Onsager's lower bound for Ts⁴⁰⁺

The tennessine ion Ts⁴⁰⁺ has 77 electrons and a fixed nucleus, with H = Σᵢ(−½∇ᵢ² − 117/rᵢ) + W (continuum, nonrelativistic, atomic units), where W sums 1/rᵢⱼ over 2926 pairs. Bound its lowest energy E by replacing W with a one-electron potential.

Bounds are rounded outwards (lower ones down, upper ones up). Gaps and percentages come from the printed numbers.

The Hartree–Fock determinant [Xe] 4f¹⁴ 5d⁹ ²D gives E ≤ −44635. Its repulsion, 12532, is a spherical Hartree energy of 13114 less X = 582 for exchange and self-interaction. Dropping W leaves hydrogenic shells with 2, 8, 18, 32 and 17 electrons, so E ≥ −117²(2/2 + 8/8 + 18/18 + 32/32 + 17/50) ≥ −59411.

Smear each electron into a unit cloud ∝ exp(−|x − xᵢ|²/s²). By Newton's theorem two clouds repel by at most 1/rᵢⱼ, and the 77 clouds minus any screening charge σ have positive Coulomb energy, a square that we drop. If σ is a sum of Gaussians with charges q and radii a,

W ≥ Σᵢu(rᵢ) − D,  u(r) = Σq erf(r/√(a² + s²))/r − 1/(√(2π)s),  D = ΣΣqq′/√(π(a² + a′²)).

The electrons are now independent, so E is at least the sum of the 77 lowest levels of −½∇² − 117/r + u, less D. One Gaussian, with q = 66, a = 0.15 and s = 0.039, makes u = 66 erf(r/√0.024021)/r − 1/(0.039√(2π)) and D = 66²/(0.15√(2π)) ≤ 11585.29. Sturm counts bound the levels from below, per electron: 1s² −6375.68, 2s² −1260.32, 2p⁶ −1254.91, 3s² −374.75, 3p⁶ −365.67, 3d¹⁰ −346.08, 4s² −154.07, 4p⁶ −147.40, 4d¹⁰ −132.91, 4f¹⁴ −107.32, 5s² −90.08, 5p⁶ −86.94, 5d⁹ −80.52, so E ≥ −34656.38 − 11585.29 ≥ −46242.

Mean radii run from 0.013 to 0.50, so let each electron take, at each r, the allowed s that makes u largest. Each row refits the parameters (the first four rows start from the later ones), and its gap is measured from −44635.

Gaussians in σ | total charge | allowed widths | E ≥ | gap | gap/X | seconds
1 | 66 | 0.039 | −46242 | 1607 | 2.76 | 0.7
5 | 77.08 | 0.032 | −45713 | 1078 | 1.85 | 0.6
5 | 76.99 | 0.019, 0.059 | −45375 | 740 | 1.27 | 1
5 | 76.68 | 0.015, 0.034, 0.079 | −45289 | 654 | 1.12 | 1
1 | 64.3 | all | −45963 | 1328 | 2.28 | 0.4
2 | 72.6 | all | −45276 | 641 | 1.10 | 0.5
3 | 75.5 | all | −45210 | 575 | 0.988 | 2
4 | 76.9 | all | −45199 | 564 | 0.969 | 2
5 | 77.1 | all | −45198 | 563 | 0.967 | 2

Of the first row's gap, more Gaussians alone remove 33%, free widths alone 17%, and both 65%.

With the single width 0.032, (q, a) = (4, 0.036), (0.48, 0.049), (13.1, 0.07), (31.8, 0.17), (27.7, 0.38) gives D ≤ 12499.79 and, per electron, the lower bounds 1s² −6278.38, 2s² −1202.00, 2p⁶ −1186.67, 3s² −366.66, 3p⁶ −354.32, 3d¹⁰ −326.66, 4s² −145.00, 4p⁶ −138.29, 4d¹⁰ −124.36, 4f¹⁴ −103.91, 5s² −76.04, 5p⁶ −72.84, 5d⁹ −66.51, so E ≥ −33212.41 − 12499.79 ≥ −45713.

The last row's (q, a) = (1.2, 0.011), (4.8, 0.029), (14.7, 0.076), (34, 0.19), (22.4, 0.42) gives D ≤ 12905.95 (the unrounded sum of self-energies near 52.2, 317, 1134, 2427, 477 and cross terms near 210, 259, 242, 72.2, 979, 958, 288, 2756, 871, 1864). At a few radii, with one term for each Gaussian and the smeared electron's self-energy last, adding the terms as rounded:

r | best s | u(r) | screened charge 117 − ru
0.01 | 0.0093 | 81 + 172 + 215 + 201 + 60 − 43 = 686 | 110.1
0.03 | 0.015 | 39 + 129 + 204 + 200 + 60 − 27 = 605 | 98.9
0.1 | 0.033 | 12.0 + 47.9 + 134.1 + 182.5 + 58.9 − 12.1 = 423.3 | 74.7
0.3 | 0.082 | 4.0 + 16.0 + 49.0 + 108.8 + 50.7 − 4.9 = 223.6 | 49.9
1 | 0.37 | 1.20 + 4.80 + 14.70 + 33.98 + 22.14 − 1.08 = 75.74 | 41.3

Its lowest levels, beside those of the bare nucleus:

subshell | electrons | −117²/2n² | level ≥ | running sum
1s | 2 | −6845 | −6170.81 | −12341.62
2s | 2 | −1711 | −1172.96 | −14687.54
2p | 6 | −1711 | −1147.16 | −21570.50
3s | 2 | −761 | −360.03 | −22290.56
3p | 6 | −761 | −346.32 | −24368.48
3d | 10 | −761 | −320.14 | −27569.88
4s | 2 | −428 | −139.27 | −27848.42
4p | 6 | −428 | −132.32 | −28642.34
4d | 10 | −428 | −119.09 | −29833.24
4f | 14 | −428 | −100.50 | −31240.24
5s | 2 | −274 | −68.04 | −31376.32
5p | 6 | −274 | −64.71 | −31764.58
5d | 9 | −274 | −58.50 | −32291.08

So E ≥ −32291.08 − 12905.95 ≥ −45198, and the gap of 563 is 1.3% of the upper bound's size and 4.5% of the repulsion. Deleting each Gaussian in turn, without refitting, costs 49, 366, 1428, 2817 and 499.

Evaluating each step in the determinant splits the gap (uncertified):

source | first row | last row
smearing | 691 | 246
square: clouds about their spherical mean | 416 | 313
square: that mean minus σ | 436 | 1
the rest: orbital relaxation, mesh and rounding | 64 | 3

The hole energy, u minus the potential of σ, stands in for exchange. Per electron:

orbital | ⟨r⟩ | s there | exchange | hole energy | ratio
1s | 0.013 | 0.010 | −41.5 | −63.2 | 1.5
2s | 0.054 | 0.022 | −17.7 | −30.6 | 1.7
2p | 0.045 | 0.019 | −17.7 | −34.0 | 1.9
3s | 0.13 | 0.040 | −9.43 | −17.0 | 1.8
3p | 0.12 | 0.037 | −9.30 | −18.0 | 1.9
3d | 0.11 | 0.035 | −9.19 | −19.0 | 2.1
4s | 0.27 | 0.073 | −5.24 | −9.60 | 1.8
4p | 0.26 | 0.070 | −5.09 | −9.84 | 1.9
4d | 0.25 | 0.068 | −4.85 | −10.0 | 2.1
4f | 0.23 | 0.063 | −4.47 | −10.3 | 2.3
5s | 0.49 | 0.15 | −2.60 | −5.06 | 1.9
5p | 0.49 | 0.15 | −2.42 | −5.06 | 2.1
5d | 0.50 | 0.15 | −2.08 | −4.97 | 2.4

Summed over the determinant's electrons, hole energies overshoot exchange by 43, 124, 165, 170 and 47 in shells n = 1, 2, 3, 4 and 5. The gap is 9.9 times the 5d orbital's binding energy, 56.8, far too coarse for ionization energies.